Raising a lower bound a few operators at a time: two C–O σ bonds and one lone pair of formic anhydride

Formic anhydride (C₂H₂O₃, SMILES O=COC=O, with its heavy atoms numbered from the left). Bond lengths in Å: C2–O3, O3–C4 1.36. We keep 6 electrons in 5 localized RHF/6-31G orbitals, and freeze the other 32. Filled in the mean field: 1 = σ(C2–O3), 2 = σ(O3–C4), 3 = p(O5). Empty: 4 = σ*(C2–O3), 5 = σ*(O3–C4).

Let a_p and b_p remove an up and a down electron from orbital p, and E_pq = a_p†a_q + b_p†b_q. Then H = Σ h_pq E_pq + ½ Σ (pq|rs) (E_pq E_rs − δ_qr E_ps) is defined by these rounded integrals, with h_pq = h_qp and (pq|rs) = (qp|rs) = (rs|pq). Any others are set to zero. That can drop small repulsion integrals, apart from their mean field, which we add to h. With that and the rounding, this H is only a model of the active space. Energies are in millihartree.
h11 = −3514, h22 = −3651, h33 = −2346, h44 = −2045, h55 = −2306, h12 = −326, h13 = −12, h14 = 391, h15 = −54, h23 = 39, h24 = 29, h25 = −266, h34 = 4, h35 = −98, h45 = 15
(11|11) = 840, (11|22) = 560, (11|33) = 229, (11|44) = 701, (11|55) = 478, (22|22) = 840, (22|33) = 301, (22|44) = 478, (22|55) = 701, (33|33) = 740, (33|44) = 214, (33|55) = 364, (44|44) = 668, (44|55) = 414, (55|55) = 668
(12|12) = 32, (14|14) = 174, (15|15) = 22, (23|23) = 6, (24|24) = 22, (25|25) = 174, (35|35) = 39, (45|45) = 17
(11|12) = 37, (11|14) = −102, (11|15) = −13, (11|23) = 21, (11|24) = −31, (11|25) = 142, (11|34) = −8, (11|35) = 44, (11|45) = 20, (22|12) = 37, (22|13) = 7, (22|14) = −142, (22|15) = 31, (22|23) = 14, (22|24) = 13, (22|25) = 102, (22|34) = −2, (22|35) = 70, (22|45) = 20, (33|12) = 9, (33|13) = 5, (33|14) = −12, (33|15) = 12, (33|23) = −7, (33|25) = −50, (33|34) = 13, (33|35) = −98, (33|45) = −7, (44|12) = 16, (44|13) = −2, (44|14) = −22, (44|15) = −15, (44|23) = 17, (44|24) = −24, (44|25) = 116, (44|34) = −7, (44|35) = 35, (44|45) = 20, (55|12) = 16, (55|13) = 6, (55|14) = −116, (55|15) = 24, (55|24) = 15, (55|25) = 22, (55|35) = 52, (55|45) = 20
(12|13) = 4, (12|14) = −19, (12|15) = 19, (12|23) = 2, (12|24) = −19, (12|25) = 19, (12|34) = −3, (12|35) = 2, (12|45) = −15, (13|14) = −3, (13|15) = 4, (13|24) = −2, (13|45) = −2, (14|23) = −11, (14|24) = −11, (14|25) = −67, (14|34) = −2, (14|35) = −17, (14|45) = −16, (15|23) = −2, (15|24) = −12, (15|25) = −11, (15|34) = −2, (15|35) = 3, (15|45) = −15, (23|25) = 28, (23|45) = 2, (24|34) = 3, (24|45) = 15, (25|35) = 9, (25|45) = 16, (34|35) = −3, (34|45) = 2, (35|45) = 4

E₀ is the lowest energy of this finite-basis H for 6 electrons with total spin 0. ⟨H⟩ is linear in the moments γ_pq = ⟨E_pq⟩ and Γ(pq|rs) = ⟨E_pq E_rs⟩ − δ_qr γ_ps, the spin-free one- and two-electron reduced density matrices (RDMs). As H is real, we can take the state to be real, with γ_pq = γ_qp and Γ(pq|rs) = Γ(rs|pq) = Γ(qp|sr). Minimizing ⟨H⟩ over all values of the moments that meet a chosen set of necessary conditions is a semidefinite program, and gives a lower bound (the variational 2-RDM method, or bootstrap).

Our operators are the excitations E_pq, the triplet excitations M_pq = √6 b_p†a_q, the singlet pairs S_pq = b_q a_p + b_p a_q, the triplet pairs T_pq = √6 a_q a_p, the hole pairs S† and T†, and c_p = √2 a_p and c†. The square roots only clear fractions. Averaging a state over all directions of its spin leaves γ and Γ unchanged, so we always do so, for trial states too. Then γ and Γ determine the averages of our operators' products. Normal ordering gives
⟨E_pq†E_rs⟩ = δ_pr γ_qs + Γ(qp|rs)
⟨M_pq†M_rs⟩ = 3δ_pr γ_qs − Γ(qp|rs) − 2Γ(qs|rp)
⟨S_pq†S_rs⟩ = Γ(pr|qs) + Γ(ps|qr)
For holes, add 2δ_pq w_rs + 2δ_rs w_pq − δ_ps w_rq − δ_rq w_ps to each Γ(pq|rs), where w = δ − γ.

The N-representability conditions that we impose are:
- Sum rules, two for the number of electrons and one for the total spin: Σ γ_pp = 6, Σ_r Γ(pq|rr) = 5γ_pq and Σ_r Γ(pr|rq) = −γ_pq.
- Box bounds: 0 ≤ γ_pp ≤ 2, 0 ≤ Γ(pp|qq) ≤ 4, and any other γ is within ±1 and Γ within ±2.
- ⟨A†A⟩ ≥ 0 for each single operator A above.
- The square O†O has ⟨O†O⟩ ≥ 0 for every real combination O of the operators in a chosen basis, so that their moment matrix ⟨A†B⟩ is positive semidefinite. It has a block for each type of operator, and the constant 1 counts as type E. Complete blocks give the P (S, T), Q (S†, T†) and G (E, M) conditions.

This H is small enough to diagonalize, so we do that first. To make a trial state, we take the main kets of the exact lowest state, and optimize and round their amplitudes. This trial state, which we don't normalize, gives an upper bound. In its kets, pq creates the singlet pair a_p†b_q† + a_q†b_p†, and pp creates a_p†b_p†.
ψ = 200|11 22 33⟩ − 14|11 33 55⟩ − 14|22 33 44⟩ − 3|11 22 55⟩ + 3|14 25 33⟩ − 2|11 33 44⟩ − 2|12 33 44⟩ − 2|12 33 55⟩ − 2|22 33 55⟩ + |11 23 55⟩ − |12 33 45⟩ + |14 22 35⟩
Its energy is U ≈ −12349.899, and its correlation energy, counted from its first ket, is 32. The orbitals hold 1.99, 1.99, 2.00, 0.01 and 0.01 electrons. By the gap we mean U minus the lower bound, and by a gain or loss a rise or fall of the lower bound. We also solve with complete blocks beforehand, and use that bound and E₀ to judge our progress and decide when to stop.

We start with an empty basis. The bound is then −21270.

At each step we look for single operators or small groups that would rule out the current minimizer, and shortlist them, mainly by cheap estimates that use ψ. We try each candidate by solving again, and keep the one that raises the bound most per operator. Those that we show or work through are picked afterwards: the winner, and a sample that favours large gains and violations. Choices are made before rounding, and ties or very near ties are broken arbitrarily. Gains, losses and computed bounds follow from the rounded gaps, so a very small gain or loss shows as zero. Moments, matrix entries, weights and other diagnostics are each rounded from unrounded values, so they can disagree in the last digits, or show as zero when small. Numbers are computed in floating point unless they are called proved. Proved bounds are rounded outwards, and the windows between them come from the printed numbers, as do percentages. By the minimizer we mean the optimal moments, taken near their analytic centre if they aren't unique.

Step 1. The gap is 8920. We try 22 candidates, and show 4.
The off-diagonal moments that lower the minimizer's energy most, relative to ψ, are γ12 = 1 (0.00 in ψ; coefficient −652 in ⟨H⟩, counting every term with this moment), Γ(11|25) = −2 (0.00 in ψ; coefficient 284 in ⟨H⟩) and Γ(14|22) = 2 (0.00 in ψ; coefficient −284 in ⟨H⟩).
Gains from some candidates: M32, M33 and M35 → 1324; M33 and M35 → 750; S15 and S24 → 120; S33† and S35† → 750.
A larger group can help where its members can't. So when progress is slow, we may also add many of a block's operators at once, and repeatedly drop those that the certificate needs least. Of the groups along the way that are small enough for one step (never over 14) and keep over 15% of the gain that the pruning starts with, we take the one that gains most per operator. Blocks that are hardly violated or lack fewer than four operators are left out. A dash means that the operators added gain too little to be worth pruning, or that pruning left no such group.
block | lowest eigenvalue if complete | missing operators | gain from all | group left by pruning | its gain | per operator
E | −23 | 26 | 8885 | 1, E11, E12, E14, E22, E25, E35, E41, E44, E55 | 4955 | 496
M | −41 | 25 | 8854 | M11, M12, M21, M22, M24, M25, M32, M35, M41, M44, M51, M54, M55 | 5868 | 451
S | −23 | 15 | 5941 | S11, S12, S14, S15, S22, S24, S25, S33, S35, S44, S45, S55 | 4939 | 412
S† | −21 | 15 | 6491 | S11†, S12†, S13†, S14†, S15†, S22†, S23†, S24†, S25†, S33†, S34†, S35†, S44†, S55† | 6164 | 440
T | −8.7 | 10 | 709 | – | – | –
T† | −8.8 | 10 | 1111 | T13†, T14†, T15†, T23†, T24†, T25†, T34†, T35† | 963 | 120
c | −1.2 | 5 | 538 | – | – | –
c† | −1.7 | 5 | 687 | – | – | –
We keep the constant, E11, E12, E14, E22, E25, E35, E41, E44 and E55.

The dual solution is a certificate: it writes ⟨H⟩ as the bound plus nonnegative terms, such as weighted squares. A term's slack is its value in ψ, so the slacks add up to the gap and show where the bound, or ψ, falls short. In a tight certificate, an operator's square can therefore have a large weight only if the operator nearly annihilates ψ. A certificate's split into squares isn't unique, so squares that we quote in different places can come from different splits.

Step 2. The gap is 3965. We try 23 candidates, and show 12.
(a) The minimizer has Γ(45|55) = −1.72 (0.00 in ψ; coefficient 40 in ⟨H⟩), γ45 = −1 (0.00 in ψ; coefficient 30 in ⟨H⟩), γ44 = 0.06, γ55 = 0.02, Γ(45|54) = −0.01 and Γ(55|55) = 0.00. For O = E54 + E55,
⟨O†O⟩ = [γ44 + Γ(45|54)] + [γ55 + Γ(55|55)] + 2[γ45 + Γ(45|55)] = 0.05 + 0.02 − 5.44 = −5.37, against 0.04 in ψ.
Adding E54 would constrain γ45, Γ(14|45), Γ(14|54), Γ(25|45) and 2 more, whose box-bound terms have slack 230 + 64 + 64 + 64 + 76 = 498. It gains 581.
(b) The minimizer has Γ(44|45) = −1.72 (0.00 in ψ; coefficient 40 in ⟨H⟩) and Γ(44|44) = 0.00. For O = E44 + E45,
⟨O†O⟩ = [γ44 + Γ(44|44)] + [γ55 + Γ(45|54)] + 2[γ45 + Γ(44|45)] = 0.06 + 0.01 − 5.44 = −5.37, against 0.04 in ψ.
Adding E45 would constrain γ45, Γ(14|45), Γ(14|54), Γ(12|54) and Γ(35|54), whose box-bound terms have slack 230 + 64 + 64 + 60 + 16 = 434. It gains 573.
Gains from other candidates: E13 → 97; E23 → 485; E23, E32 and E54 → 1280; E24 → 489; E32 → 535; E34 → 158; E45 and E54 → 785; E52 → 438; M34 and M35 → 159; S22† and S55† → 321.
We keep E54, which moves an electron from σ*(C2–O3) to σ*(O3–C4). Since E54 takes an electron from the nearly empty σ*(C2–O3), it nearly annihilates ψ, and its square averages to only 0.012 there. The new certificate has E54 in the square of E54 + 0.13 E11 + 0.08 E25 − 0.23 + …, with weight 204, and its cross terms with E54 supply all of the coefficient 32 of Γ(25|45) in ⟨H⟩.

Step 3. The gap is 3384. We try 23 candidates.
Off the diagonal, the energy is lowered most by Γ(25|25) = −2 (−0.14 in ψ; coefficient 174 in ⟨H⟩), γ12 = 0.29 (0.00 in ψ; coefficient −652 in ⟨H⟩), Γ(11|24) = 2 (0.00 in ψ; coefficient −62 in ⟨H⟩) and Γ(15|22) = −2 (0.00 in ψ; coefficient 62 in ⟨H⟩).
As a check, we then solve for each operator not yet in block E, with these gains: E13 → 104; E15 → 414; E21 → 287; E23 → 487; E24 → 490; E31 → 164; E32 → 542; E33 → 0; E34 → 173; E42 → 456; E43 → 128; E45 → 204; E51 → 436; E52 → 506; E53 → 134.
The best of these is also the best of our candidates. We keep E32, which moves an electron from σ(O3–C4) to p(O5). Since E32 puts an electron into the nearly full p(O5), it nearly annihilates ψ, and its square averages to only 0.0006 there. The new certificate has E32 in the square of E32 + 0.12 E11 + 0.11 E25 + 0.11 E44 + …, with weight 266, and its cross terms with E32 supply all of the coefficient 56 of Γ(23|25) in ⟨H⟩.

In tables, O combines the new operators, and perhaps some already in the basis, so that its square has a negative average at the minimizer.

Step 4. The gap is 2842. We try 22 candidates, and show 8.
Terms with most slack, taking at most one from each block: 174(2 + Γ(25|25)) has 324; 62(2 − Γ(11|15)) has 124; 61(2 − Γ(24|44)) has 122.
The minimizer has Γ(25|54) = −1.99 (0.00 in ψ; coefficient 32 in ⟨H⟩), Γ(12|25) = −2 (0.00 in ψ; coefficient 38 in ⟨H⟩), γ22 = 1.98, γ24 = −0.40, γ44 = 0.08, Γ(12|21) = −1.89, Γ(12|45) = −0.09, Γ(25|52) = −0.10 and Γ(45|54) = 0.02. For O = E52 + E54 + 0.9 E12,
⟨O†O⟩ = [γ22 + Γ(25|52)] + [γ44 + Γ(45|54)] + 0.81[γ22 + Γ(12|21)] + 2[γ24 + Γ(25|54)] + 1.8Γ(12|25) + 1.8Γ(12|45) = 1.88 + 0.10 + 0.07 − 4.78 − 3.60 − 0.16 = −6.49, against 2.0 in ψ.
Adding E52 would constrain Γ(25|25), Γ(23|52), Γ(12|25) and Γ(25|35), whose box-bound terms have slack 324 + 96 + 52 + 36 = 508. It gains 601.
Other candidates:
add | O | ⟨O†O⟩ | in ψ | gain
E13 | E13 − E14 | −4.6 | 0.02 | 104
E15 | E15 − 0.7 E11 + 0.7 E22 | −5.6 | 0.02 | 433
E21 | E21 + 0.7 E32 − 0.7 E54 | −5.6 | 0.01 | 286
E31 | E31 − 0.7 E11 + 0.7 E22 | −5.5 | 0.02 | 197
E42 | E11 − E22 − E42 | −6.0 | 2.0 | 457
M25, M52 | M25 − 0.6 M52 | −5.1 | 1.7 | 302
S22, S55 | S55 + 0.6 S22 | −3.4 | 1.1 | 287
We keep E52, which moves an electron from σ(O3–C4) to σ*(O3–C4).

Step 5. The gap is 2241. We try 22 candidates, and show 7.
(a) The minimizer has Γ(11|24) = 2 (0.00 in ψ; coefficient −62 in ⟨H⟩) and Γ(22|24) = −2 (0.00 in ψ; coefficient 26 in ⟨H⟩). For A = E24, B = E11 and C = E22,
⟨A†A⟩ = γ44 + Γ(24|42) = 0
⟨A†B⟩ = Γ(11|24) = 2, ⟨B†B⟩ = γ11 + Γ(11|11) = 3.77
⟨A†C⟩ = γ24 + Γ(22|24) = −2.40, ⟨B†C⟩ = Γ(11|22) = 3.81, ⟨C†C⟩ = γ22 + Γ(22|22) = 3.91
So O = A − 0.7B + 0.7C has ⟨O†O⟩ = −6.1, against 0.02 in ψ.
Adding E24 would constrain Γ(11|24), Γ(24|55), Γ(22|24), Γ(12|42) and 2 more, whose box-bound terms have slack 98 + 86 + 78 + 76 + 114 = 452. It gains 492.
(b) The minimizer has Γ(13|22) = −2 (0.00 in ψ; coefficient 14 in ⟨H⟩), Γ(11|13) = 2 (0.00 in ψ; coefficient 0 in ⟨H⟩), γ11 = 1.92, γ22 = 1.97, Γ(11|11) = 1.85, Γ(11|22) = 3.81, Γ(13|31) = −1.83 and Γ(22|22) = 1.94. For O = E31 − 0.7 E11 + 0.7 E22,
⟨O†O⟩ = [γ11 + Γ(13|31)] + 0.49[γ11 + Γ(11|11)] + 0.49[γ22 + Γ(22|22)] − 1.4Γ(11|13) + 1.4Γ(13|22) − 0.98Γ(11|22) = 0.09 + 1.85 + 1.92 − 2.80 − 2.80 − 3.73 = −5.47, against 0.02 in ψ.
Adding E31 would constrain Γ(13|32), Γ(11|13), Γ(13|44), Γ(13|22) and 5 more, whose box-bound terms have slack 44 + 20 + 19 + 17 + 61 = 161. It gains 152.
Gains from other candidates: E15 → 478; E15, E31 and E51 → 787; E42 → 441; E51 → 450; M14 and M54 → 101.
We keep E24, which moves an electron from σ*(C2–O3) to σ(O3–C4).

Step 6. The gap is 1749. We try 22 candidates.
Terms with most slack: 52(2 − Γ(15|44)) has 103; the square of E12 − 0.58 E32 − 0.41 E54 + 0.47 + … with weight 232 has 100.
Off the diagonal, the energy is lowered most by γ12 = 0.32 (0.00 in ψ; coefficient −652 in ⟨H⟩), Γ(15|22) = −2 (0.00 in ψ; coefficient 62 in ⟨H⟩), Γ(15|55) = −2 (0.00 in ψ; coefficient 48 in ⟨H⟩) and Γ(22|35) = −0.68 (0.00 in ψ; coefficient 140 in ⟨H⟩).
As a check, we then solve for each operator not yet in block E, with these gains: E13 → 112; E15 → 540; E21 → 221; E23 → 64; E31 → 160; E33 → 0; E34 → 176; E42 → 121; E43 → 142; E45 → 205; E51 → 516; E53 → 109.
The best of these is also the best of our candidates. We keep E15, which moves an electron from σ*(O3–C4) to σ(C2–O3).

Step 7. The gap is 1209. We try 23 candidates, and show 10.
(a) The minimizer has Γ(24|54) = −2 (0.00 in ψ; coefficient 30 in ⟨H⟩), γ44 = 0.12, γ55 = 0.11, Γ(24|42) = −0.12 and Γ(45|54) = −0.01. For O = E24 + E45,
⟨O†O⟩ = [γ44 + Γ(24|42)] + [γ55 + Γ(45|54)] + 2Γ(24|54) = 0.00 + 0.10 − 4.00 = −3.90, against 0.01 in ψ.
Adding E45 would constrain Γ(24|54), Γ(12|54), Γ(45|45), Γ(35|54) and Γ(23|45), whose box-bound terms have slack 60 + 60 + 34 + 16 + 8 = 178. It gains 204.
(b) The minimizer has Γ(12|32) = −2 (0.00 in ψ; coefficient 4 in ⟨H⟩), Γ(12|54) = 2 (0.01 in ψ; coefficient −30 in ⟨H⟩), γ11 = 1.91, γ22 = 1.95, Γ(12|21) = −1.81, Γ(23|32) = −1.85 and Γ(23|54) = 0.10. For O = E21 + 0.7 E32 − 0.7 E54,
⟨O†O⟩ = [γ11 + Γ(12|21)] + 0.49[γ22 + Γ(23|32)] + 0.49[γ44 + Γ(45|54)] + 1.4Γ(12|32) − 1.4Γ(12|54) − 0.98Γ(23|54) = 0.10 + 0.05 + 0.05 − 2.80 − 2.80 − 0.10 = −5.50, against 0.01 in ψ.
Adding E21 would constrain Γ(12|15), Γ(12|12), Γ(12|54), Γ(12|24) and 2 more, whose box-bound terms have slack 76 + 64 + 60 + 16 + 16 = 232. It gains 325.
(c) The minimizer has Γ(22|55) = 0.18, Γ(25|52) = −0.07 and Γ(44|44) = 0. For O = S25 + S44,
⟨O†O⟩ = [Γ(22|55) + Γ(25|52)] + 2Γ(44|44) + 4Γ(24|54) = 0.11 + 0.00 − 8.00 = −7.89, against 0.02 in ψ.
Adding S25 and S44 would constrain Γ(24|54), whose box-bound term has slack 60. They gain 60.
Gains from other candidates: E13 → 113; E23 → 75; E51 → 188; E53 → 122; M15 and M21 → 76; S11† and S25† → 76; T15† and T24† → 58.
We keep E21, which moves an electron from σ(C2–O3) to σ(O3–C4).

Step 8. The gap is 884. We try 22 candidates, and show 7.
Off the diagonal, the energy is lowered most by Γ(35|35) = −2 (−0.03 in ψ; coefficient 39 in ⟨H⟩), Γ(15|54) = 2 (0.00 in ψ; coefficient −30 in ⟨H⟩), Γ(24|54) = −2 (0.00 in ψ; coefficient 30 in ⟨H⟩) and Γ(33|34) = −2 (0.00 in ψ; coefficient 26 in ⟨H⟩).
The minimizer has Γ(15|54) = 2 (0.00 in ψ; coefficient −30 in ⟨H⟩), Γ(11|55) = 0.12, Γ(14|55) = −0.01, Γ(15|51) = −0.08, Γ(44|55) = 0.07 and Γ(45|54) = 0.03. For O = S15 − S45,
⟨O†O⟩ = [Γ(11|55) + Γ(15|51)] + [Γ(44|55) + Γ(45|54)] − 2[Γ(14|55) + Γ(15|54)] = 0.04 + 0.10 − 3.98 = −3.84, against 0.01 in ψ.
Adding S15 and S45 would constrain Γ(15|54), whose box-bound term has slack 60. They gain 57.
Other candidates:
add | O | ⟨O†O⟩ | in ψ | gain
E13 | E13 − 0.8 E14 − 0.6 E24 | −6.2 | 0.02 | 132
E31 | E31 − 0.7 E44 + 0.7 E55 | −5.6 | 0.02 | 147
E34 | E34 − 0.7 E44 + 0.7 E55 | −5.6 | 0.02 | 191
E45 | E15 − E45 | −3.9 | 0.01 | 206
S25, S44 | S25 + S44 | −7.9 | 0.02 | 59
T15, T45 | T15 + T45 | −3.8 | 0.04 | 57
We keep E45, which moves an electron from σ*(O3–C4) to σ*(C2–O3).

Step 9. The gap is 678. We try 22 candidates, and show 9.
The minimizer has Γ(33|34) = −2 (0.00 in ψ; coefficient 26 in ⟨H⟩), Γ(33|33) = 1.86, Γ(33|44) = 0.04 and Γ(34|43) = −0.02. For O = S34 + 0.6 S33,
⟨O†O⟩ = [Γ(33|44) + Γ(34|43)] + 0.72Γ(33|33) + 2.4Γ(33|34) = 0.02 + 1.34 − 4.80 = −3.44, against 1.5 in ψ.
Adding S33 and S34 would constrain Γ(33|34), whose box-bound term has slack 70. They gain 63.
Other candidates:
add | O | ⟨O†O⟩ | in ψ | gain
E13 | E13 − 0.7 E24 − 0.7 E54 | −5.6 | 0.02 | 140
E31 | E31 + 0.7 E15 − 0.7 E24 | −5.5 | <0.01 | 151
E34 | E34 − 0.7 E12 − 0.7 E21 | −5.6 | 0.01 | 177
E42 | E15 − E24 − E42 | −6.0 | 2.0 | 102
E43 | E43 − 0.8 E44 + 0.7 E54 + 0.7 E55 | −7.5 | 2.0 | 158
E53 | E15 + 0.6 E53 | −1.7 | 0.72 | 94
M33, M34 | M33 − M34 | −14 | <0.1 | 68
S33†, S34† | S33† + S34† | −10 | <0.1 | 70
We keep E34, which moves an electron from σ*(C2–O3) to p(O5).

Step 10. The gap is 501. We try 22 candidates, and show 8.
Terms with most slack: 39(2 + Γ(35|35)) has 77; 24(2 − Γ(15|24)) has 48; 22(2 + Γ(15|15)) has 44.
Off the diagonal, the energy is lowered most by Γ(35|35) = −2 (−0.03 in ψ; coefficient 39 in ⟨H⟩), Γ(15|24) = 2 (−0.02 in ψ; coefficient −24 in ⟨H⟩) and Γ(15|15) = −2 (−0.02 in ψ; coefficient 22 in ⟨H⟩).
add | O | ⟨O†O⟩ | in ψ | gain
E13 | E13 − 0.7 E24 − 0.7 E54 | −5.6 | 0.02 | 159
E31 | E31 − 0.7 E24 − 0.7 E54 | −5.5 | <0.01 | 172
E51 | E15 − E24 + E51 | −6.1 | 2.0 | 118
M15, M31 | M15 − M31 | −12 | <0.1 | 15
M35, M53 | M35 − 0.6 M53 | −5.2 | 2.0 | 72
S33, S55 | S55 + 0.6 S33 | −3.5 | 1.4 | 70
S12†, S45† | S12† − 0.6 S45† | −1.8 | 0.65 | 47
S33†, S55† | S33† + 0.6 S55† | −3.5 | 1.4 | 73
We keep E31, which moves an electron from σ(C2–O3) to p(O5).

Step 11. The gap is 329. We try 22 candidates, and show 8.
(a) The minimizer has Γ(35|35) = −2 (−0.03 in ψ; coefficient 39 in ⟨H⟩), Γ(33|33) = 1.94 and Γ(55|55) = 0. For O = S55 + 0.6 S33,
⟨O†O⟩ = 2Γ(55|55) + 0.72Γ(33|33) + 2.4Γ(35|35) = 0.00 + 1.40 − 4.80 = −3.40, against 1.4 in ψ.
Adding S33 and S55 would constrain Γ(35|35), whose box-bound term has slack 77. They gain 73.
(b) The minimizer has Γ(15|24) = 2 (−0.02 in ψ; coefficient −24 in ⟨H⟩), Γ(15|15) = −2 (−0.02 in ψ; coefficient 22 in ⟨H⟩), γ11 = 1.97, γ44 = 0.03, γ55 = 0.05, Γ(15|42) = 0.00, Γ(15|51) = −0.03 and Γ(24|42) = −0.02. For O = E15 − E24 + E51,
⟨O†O⟩ = [γ55 + Γ(15|51)] + [γ44 + Γ(24|42)] + [γ11 + Γ(15|51)] − 2Γ(15|42) + 2Γ(15|15) − 2Γ(15|24) = 0.02 + 0.01 + 1.94 + 0.00 − 4.00 − 4.00 = −6.03, against 2.0 in ψ.
Adding E51 would constrain Γ(15|24), Γ(15|15), Γ(15|35), Γ(15|34) and Γ(15|32), whose box-bound terms have slack 48 + 44 + 12 + 8 + 8 = 120. It gains 123.
(c) The minimizer has Γ(15|35) = −2 (0.00 in ψ; coefficient 6 in ⟨H⟩), Γ(11|33) = 3.90, Γ(13|31) = −1.96 and Γ(13|33) = 0.01. For O = S55 + 0.6 S13 + 0.5 S33,
⟨O†O⟩ = 2Γ(55|55) + 0.36[Γ(11|33) + Γ(13|31)] + 0.5Γ(33|33) + 2.4Γ(15|35) + 2Γ(35|35) + 1.2Γ(13|33) = 0.00 + 0.70 + 0.97 − 4.80 − 4.00 + 0.01 = −7.12, against 1.7 in ψ.
Adding S13, S33 and S55 would constrain Γ(35|35) and Γ(15|35), whose box-bound terms have slack 77 + 12 = 89. They gain 85.
Gains from other candidates: E42 → 110; M12, M34 and M53 → 26; M35 and M53 → 73; S22†, S33† and S55† → 95; S33† and S55† → 74.
We keep E51, which moves an electron from σ(C2–O3) to σ*(O3–C4). The new certificate has E51 in the square of E24 − 0.92 E15 + 0.87 E25 − 0.23 E51 + …, with weight 52, and its cross terms with E51 supply all of the coefficient −24 of Γ(15|24) in ⟨H⟩.

Step 12. The gap is 206.1. We try 22 candidates, and show 11.
Terms with most slack: 39(2 + Γ(35|35)) has 77; 22(2 + Γ(24|24)) has 44; the square of E14 − 0.82 E25 − 0.77 E22 + 2.66 + … with weight 243 has 16.
(a) The minimizer has Γ(24|24) = −2 (−0.02 in ψ; coefficient 22 in ⟨H⟩), Γ(22|22) = 1.95 and Γ(44|44) = 0.00. For O = S44 + 0.6 S22,
⟨O†O⟩ = 2Γ(44|44) + 0.72Γ(22|22) + 2.4Γ(24|24) = 0.00 + 1.40 − 4.80 = −3.40, against 1.4 in ψ.
Adding S22 and S44 would constrain Γ(24|24), whose box-bound term has slack 44. They gain 41.8.
(b) The minimizer has Γ(23|23) = −2 (0.00 in ψ; coefficient 6 in ⟨H⟩), γ22 = 1.98, γ33 = 1.98, Γ(22|33) = 3.92 and Γ(23|32) = −1.97. For O = M23 − M32,
⟨O†O⟩ = [3γ33 − 2Γ(22|33) − Γ(23|32)] + [3γ22 − 2Γ(22|33) − Γ(23|32)] + 6Γ(23|23) = 0.07 + 0.07 − 12.00 = −11.86, against less than 0.1 in ψ.
Adding M23 and M32 would constrain Γ(23|23), whose box-bound term has slack 12. They gain 11.9.
(c) The minimizer has Γ(35|35) = −2 (−0.03 in ψ; coefficient 39 in ⟨H⟩), γ55 = 0.04, Γ(33|33) = 1.96 and Γ(55|55) = 0. For O = S33† + 0.6 S55†,
⟨O†O⟩ = [4 − 4γ33 + 2Γ(33|33)] + 0.36[4 − 4γ55 + 2Γ(55|55)] + 2.4Γ(35|35) = 0.00 + 1.38 − 4.80 = −3.42, against 1.4 in ψ.
Adding S33† and S55† would constrain Γ(35|35), whose box-bound term has slack 77. They gain 75.1.
Gains from other candidates: E42 → 64.9; E53 → 88.2; M12 and M34 → 8.0; M35, M43 and M53 → 85.6; M35 and M53 → 73.6; S33 and S55 → 72.7; S22†, S33† and S45† → 24.0; S22†, S33† and S55† → 96.3.
We keep E53, which moves an electron from p(O5) to σ*(O3–C4).

Step 13. The gap is 117.9. We try 22 candidates, and show 6.
Off the diagonal, the energy is lowered most by Γ(24|24) = −2 (−0.02 in ψ; coefficient 22 in ⟨H⟩), Γ(14|14) = −0.31 (−0.14 in ψ; coefficient 174 in ⟨H⟩), Γ(25|25) = −0.29 (−0.14 in ψ; coefficient 174 in ⟨H⟩) and Γ(23|23) = −2 (0.00 in ψ; coefficient 6 in ⟨H⟩).
add | O | ⟨O†O⟩ | in ψ | gain
E42 | E24 − E31 + E42 | −6.0 | 1.9 | 64.7
M12, M34 | M12 + M34 | −7.9 | 0.03 | 8.0
M23, M32 | M23 − M32 | −12 | <0.1 | 11.9
M24, M42 | M24 − 0.6 M42 | −5.1 | 2.1 | 40.9
S22, S44 | S44 + 0.6 S22 | −3.4 | 1.4 | 41.5
S22†, S44† | S22† + 0.6 S44† | −3.4 | 1.4 | 42.9
We keep E42, which moves an electron from σ(O3–C4) to σ*(C2–O3).

Step 14. The gap is 53.2. We try 22 candidates, and show 8.
Terms with most slack: the square of E25 − 0.96 E14 + 0.52 E11 − 2.02 + … with weight 258 has 13; 6.0(2 + Γ(23|23)) has 12.
Off the diagonal, the energy is lowered most by Γ(14|14) = −0.30 (−0.14 in ψ; coefficient 174 in ⟨H⟩), Γ(25|25) = −0.29 (−0.14 in ψ; coefficient 174 in ⟨H⟩), Γ(23|23) = −2 (0.00 in ψ; coefficient 6 in ⟨H⟩) and Γ(23|52) = −0.15 (0.00 in ψ; coefficient 56 in ⟨H⟩).
add | O | ⟨O†O⟩ | in ψ | gain
E23 | E23 + E32 | −4.0 | 0.02 | 16.3
M11, M22, M35 | M35 + 0.7 M11 − 0.7 M22 | −0.67 | 0.009 | 2.7
M11, M35 | M35 + 0.9 M11 | −0.41 | 0.006 | 2.5
M23, M32 | M23 − M32 | −12 | <0.1 | 11.9
S11, S44, S55 | S44 + 0.7 S55 + 0.2 S11 | −0.19 | 0.077 | 7.4
S22, S33, S55 | S55 + 0.8 S22 + 0.7 S33 | −1.6 | 4.0 | 17.0
S13†, S15†, S24† | S13† − 0.8 S15† − 0.6 S24† | −0.32 | 0.007 | 4.1
S22†, S33† | S22† + S33† | −8.0 | 0.03 | 12.0
We keep E23, which moves an electron from p(O5) to σ(O3–C4).

Step 15. The gap is 36.9. We try 22 candidates, and show 8.
Off the diagonal, the energy is lowered most by Γ(14|14) = −0.30 (−0.14 in ψ; coefficient 174 in ⟨H⟩), Γ(25|25) = −0.30 (−0.14 in ψ; coefficient 174 in ⟨H⟩) and γ12 = 0.014 (0.003 in ψ; coefficient −652 in ⟨H⟩).
add | O | ⟨O†O⟩ | in ψ | gain
M14, M25, M41 | M14 − 0.5 M25 − 0.2 M41 | −0.21 | 0.11 | 14.6
M14, M25, M41, M52 | M14 − M25 − 0.2 M41 + 0.2 M52 | −0.52 | 0.19 | 25.2
M14, M41 | M14 − 0.1 M41 | −0.12 | 0.006 | 11.1
M25, M52 | M25 − 0.1 M52 | −0.12 | 0.007 | 11.0
S11, S44 | S44 + 0.1 S11 | −0.076 | 0.0050 | 6.8
S11†, S22†, S44†, S55† | S11† + S22† + 0.2 S44† + 0.2 S55† | −0.44 | 0.12 | 20.2
S11†, S44† | S11† + 0.2 S44† | −0.083 | 0.068 | 9.2
S22†, S55† | S22† + 0.2 S55† | −0.083 | 0.068 | 9.2
We keep M14, M25, M41 and M52. To see why M14 and M41 go together, note that M14|22 33 44⟩ = −M41|11 22 33⟩. These kets have amplitudes −14 and 200 in ψ, so they cancel in M14 − 0.07 M41. Its square averages to 0.00090 in ψ, against 0.030 for M14 alone. The new certificate has M41 in the square of M14 − 0.4 M25 − 0.09 M41 + 0.03 M52, with weight 133, and its cross terms with M41 supply 70 of the coefficient 174 of Γ(14|14) in ⟨H⟩.

Step 16. The gap is 11.71. We try 30 candidates, and show 10.
Off the diagonal, the energy is lowered most by Γ(33|35) = 0.04 (0.00 in ψ; coefficient −196 in ⟨H⟩), Γ(14|14) = −0.17 (−0.14 in ψ; coefficient 174 in ⟨H⟩), γ12 = 0.013 (0.003 in ψ; coefficient −652 in ⟨H⟩) and Γ(35|35) = −0.18 (−0.03 in ψ; coefficient 39 in ⟨H⟩).
add | O | ⟨O†O⟩ | in ψ | gain
E13 | E13 − E24 | −0.037 | 0.012 | 0.47
M13, M35, M53 | M35 + 0.5 M13 − 0.1 M53 | −0.091 | 0.052 | 1.06
M15 | M25 + 0.4 M15 − 0.08 M52 | −0.0069 | 0.0023 | 0.44
M22 | M25 − 0.4 M22 − 0.08 M52 | −0.0013 | 0.0025 | 0.05
M24 | M14 + 0.4 M24 − 0.08 M41 | −0.0067 | 0.0021 | 0.43
M35 | M14 − 0.8 M35 − 0.1 M41 | −0.020 | 0.0076 | 0.16
M35, M53 | M35 − 0.1 M53 | −0.041 | 0.043 | 1.02
M53 | M14 − 0.09 M41 + 0.02 M53 | −0.0027 | 0.0058 | 0.17
S33†, S55† | S33† + 0.1 S55† | −0.033 | 0.029 | 2.47
T14†, T24† | T14† + 0.7 T24† | −0.017 | 0.010 | 0.63
We keep S33† and S55†. The new certificate has S55† in the square of S33† + 0.04 S55†, with weight 136, and its cross terms with S55† supply 24 of the coefficient 39 of Γ(35|35) in ⟨H⟩.

Steps 17 and 18, showing only what we keep:
step | gap | add | O | ⟨O†O⟩ | in ψ | gain
17 | 9.24 | E43 | E24 − 0.4 E35 + 0.1 E43 + 0.07 E42 | −0.0090 | 0.027 | 0.92
18 | 8.32 | S35† | S33† − S35† | −0.014 | 0.0011 | 0.59

Step 19. The gap is 7.73. We try 39 candidates, and show 6.
Terms with most slack: the square of E15 + 0.73 E12 + 0.7 E21 − 1.28 + … with weight 85 has 1.6.
Off the diagonal, the energy is lowered most by Γ(25|25) = −0.167 (−0.138 in ψ; coefficient 174 in ⟨H⟩), Γ(14|14) = −0.166 (−0.138 in ψ; coefficient 174 in ⟨H⟩), Γ(11|25) = −0.016 (0.000 in ψ; coefficient 284 in ⟨H⟩) and Γ(14|22) = 0.014 (0.000 in ψ; coefficient −284 in ⟨H⟩).
Gains from some candidates: E13 → 0.17; M12 and M34 → 0.07; M31 → 0.01; S11, S22, S44 and S55 → 1.08; S22† → 0.24; T15† and T25† → 0.28.
We again try pruning whole blocks.
block | lowest eigenvalue if complete | missing operators | gain from all | group left by pruning | its gain | per operator
M | −0.072 | 21 | 2.43 | M24, M42 | 0.41 | 0.21
S | −0.063 | 15 | 2.16 | S11, S22, S44, S55 | 1.08 | 0.27
S† | −0.074 | 12 | 4.11 | S11†, S22†, S44† | 2.60 | 0.87
T | −0.0040 | 10 | 0.07 | – | – | –
T† | −0.042 | 10 | 1.19 | T14†, T15†, T24†, T25† | 0.88 | 0.22
We keep S11†, S22† and S44†.

With 34 operators added, the bound is −12355.03 and the gap is 5.13. We stop here to keep the program small.

Gains from completing one block: E → 0.12; M → 2.38; S → 0.98; S† → 1.51; T → 0.59; T† → 1.52.
Completing every block, which gives all of P, Q and G, would leave a gap of 1.341. Adding the T1 and T2 conditions as well, ⟨O†O + OO†⟩ ≥ 0 for every cubic O, would leave 0.647.

The sum-of-squares certificate for the conditions that we chose, rounded to rational numbers and verified in exact arithmetic, proves E₀ ≥ −12355.03. These are some of its main squares:
weight | operator | slack
567 | E25 + 0.31 E11 + 0.28 E22 − 1.15 + … | 0.6
543 | E14 − 0.16 E22 − 0.14 E55 + 0.56 + … | 0.6
180 | E11 + 0.91 E44 + 0.57 E21 − 1.97 + … | 0.6
167 | E22 + 0.85 E55 + 0.51 E12 − 2 + … | 0.4
120 | M14 − 0.32 M25 − 0.08 M41 + 0.03 M52 | 0.2
102 | M25 − 0.08 M52 + … | 0.2
The sum E22 + E55 counts the electrons in σ(O3–C4) and σ*(O3–C4) together, and that number fluctuates much less than its parts: its variance is 0.0022 in ψ, against 0.021 for E22 alone.

With the trial state, we have proved −12355.03 ≤ E₀ ≤ −12349.89, a window of 5.14, or 16% of ψ's correlation energy. Our earlier diagonalization gave E₀ ≈ −12350.55, so the lower bound is off by 4.48 and the upper by 0.66.